Stretching zero-point energy of hydrazoic acid

Consider the 3 bonds of hydrazoic acid (SMILES [N-]=[N+]=N), leaving out all other motion: 1 is N–N (1.234 Å, a = 2.58 Å⁻¹); 2 is N–N (1.126 Å, a = 2.46 Å⁻¹); 3 is N–H (1.018 Å, a = 2.17 Å⁻¹). With Δrᵢ a bond's extension and aᵢ its Morse parameter, let xᵢ = aᵢΔrᵢ ∈ ℝ, pᵢ = −i∂/∂xᵢ and yᵢ = 1 − exp(−xᵢ). Wilson's kinetic matrix and B3LYP/def2-TZVPP force constants, rounded and without couplings under 0.4%, give symmetric matrices g and f. In cm⁻¹, H = p·gp + y·fy, with

p·gp = 16p₁² + 14.6p₂² + 84.4p₃² − 15p₁p₂ − 4.7p₁p₃,
y·fy = 39600y₁² + 80300y₂² + 36400y₃² + 11000y₁y₂ + 380y₁y₃ − 1800y₂y₃.

Bound its lowest eigenvalue E. All claims are about this model, not about experiment.

Bounds, including any figure marked "at least", are rounded outwards (lower ones down, upper ones up); within lower bounds, ε and d·η/2 are rounded up, and the bonds' energies down, while the full N is shrunk slightly. The percentages below come from the printed numbers.

Uncoupled, each bond would be a Morse oscillator with energy √(gᵢᵢfᵢᵢ) − gᵢᵢ/4, in all 791.990 + 1079.115 + 1731.658 = 3602.763. Since |2gᵢⱼpᵢpⱼ| ≤ ε(gᵢᵢpᵢ² + gⱼⱼpⱼ²) for ε = |gᵢⱼ|/√(gᵢᵢgⱼⱼ), and likewise for f, paying for the cross terms leaves the shares (0.445, 0.509, 0.936) of the gᵢᵢ and (0.896, 0.885, 0.977) of the fᵢᵢ. So E ≥ 500.84 + 724.85 + 1656.37 = 2882.06, and with one quantum in bond 1 the next level is at least 3873.06.

Completing a square with any vector field F(x) gives p·gp ≥ div F − F·g⁻¹F. Take F = N(y − η) for a matrix N with diagonal d, so that div F = Σdᵢ(1 − yᵢ), and put η = f⁻¹d/2. What remains is a quadratic form, and

E ≥ tr N − d·η/2 whenever f − Nᵀg⁻¹N ⪰ 0.

For N = diag(538.4, 815.2, 1696.4) that matrix has the pivots 15600, 9170, 3.50, and E ≥ 3050 − 23.47. The choice N = √(gf) makes the matrix vanish. Its trace is half the sum of the harmonic frequencies 1311.7, 2271.8, 3506.8, which before their rounding is at least 3545.13. It has d = (745.83, 1047.03, 1752.28) and η = (0.00844, 0.00621, 0.0242), whose unrounded values give d·η/2 ≤ 27.59. A rounded version that passes the test exactly is N = [745.82, −286.26, −31.07; −120.99, 1047.02, −6.55; −32.53, −35.08, 1752.27], which gives 3517.52.

From above, take the product of exp(−bᵢ(1 − mᵢ)xᵢ + bᵢyᵢ), with b = (49.75, 74.16, 20.77) and means ⟨y⟩ = m = (0.00905, 0.00639, 0.0242). Its energy is 1787.59 (kinetic) + 1787.38 (variances) + 28.28 (m·fm). Ritz's method multiplies it by polynomials in y. Each distance below is to the best opposite bound, 3517.786 or 3517.841, relative to the anharmonic correction 27.59.

method | bound | distance | time
N diagonal | ≥ 3026.53 | 1780% | 30 ms
N on bonds that meet (7 entries) | ≥ 3508.8 | 33% | 20 ms
N full (9 entries) | ≥ 3517.54 | 1.1% | 3 ms
degree 0 (1 function) | ≤ 3603.3 | 310% | 20 ms
degree 2 (10 functions) | ≤ 3522.6 | 17% | 20 ms
degree 4 (35 functions) | ≤ 3518.16 | 1.4% | 20 ms
degree 6 (84 functions) | ≤ 3517.863 | 0.28% | 20 ms
degree 8 (165 functions) | ≤ 3517.841 | 0.20% | 30 ms

Temple's inequality, with the variance 19.17 at degree 8 and the next level's bound 3873.06, gives E ≥ 3517.786. That beats the full N. So 3517.786 ≤ E ≤ 3517.841 for hydrazoic acid, and the uncoupled value is too high by at least 84.

Forcing some entries of N to zero, and maximizing its trace again, shows what the 3 kinds of pair with the largest |NᵢⱼNⱼᵢ| are worth; the loss is the fall in the lower bound. Couplings are relative to the geometric mean of the diagonal, and the correlation of the y's is the Ritz state's.

pairs | bonds | in g | in f | correlation | loss
(1,2) | N–N, N–N | −0.491 | 0.098 | −0.303 | 380
(1,3) | N–N, N–H | −0.064 | 0.005 | −0.035 | 31
(2,3) | N–N, N–H | 0 | −0.017 | 0.007 | 8.7

For other masses, recalculate the full N, and the Ritz value at degree 8 with b and m adapted to the new g. A deuteron on bond 3 makes g₃₃ = 45.05 and 3054.30 ≤ E ≤ 3054.61.

Gaps and ratios use the printed bounds unless stated. Intermediate decimals and uncertified values are each rounded from full precision. The final lower bound is from Temple's inequality. The rounded N that is printed proves less.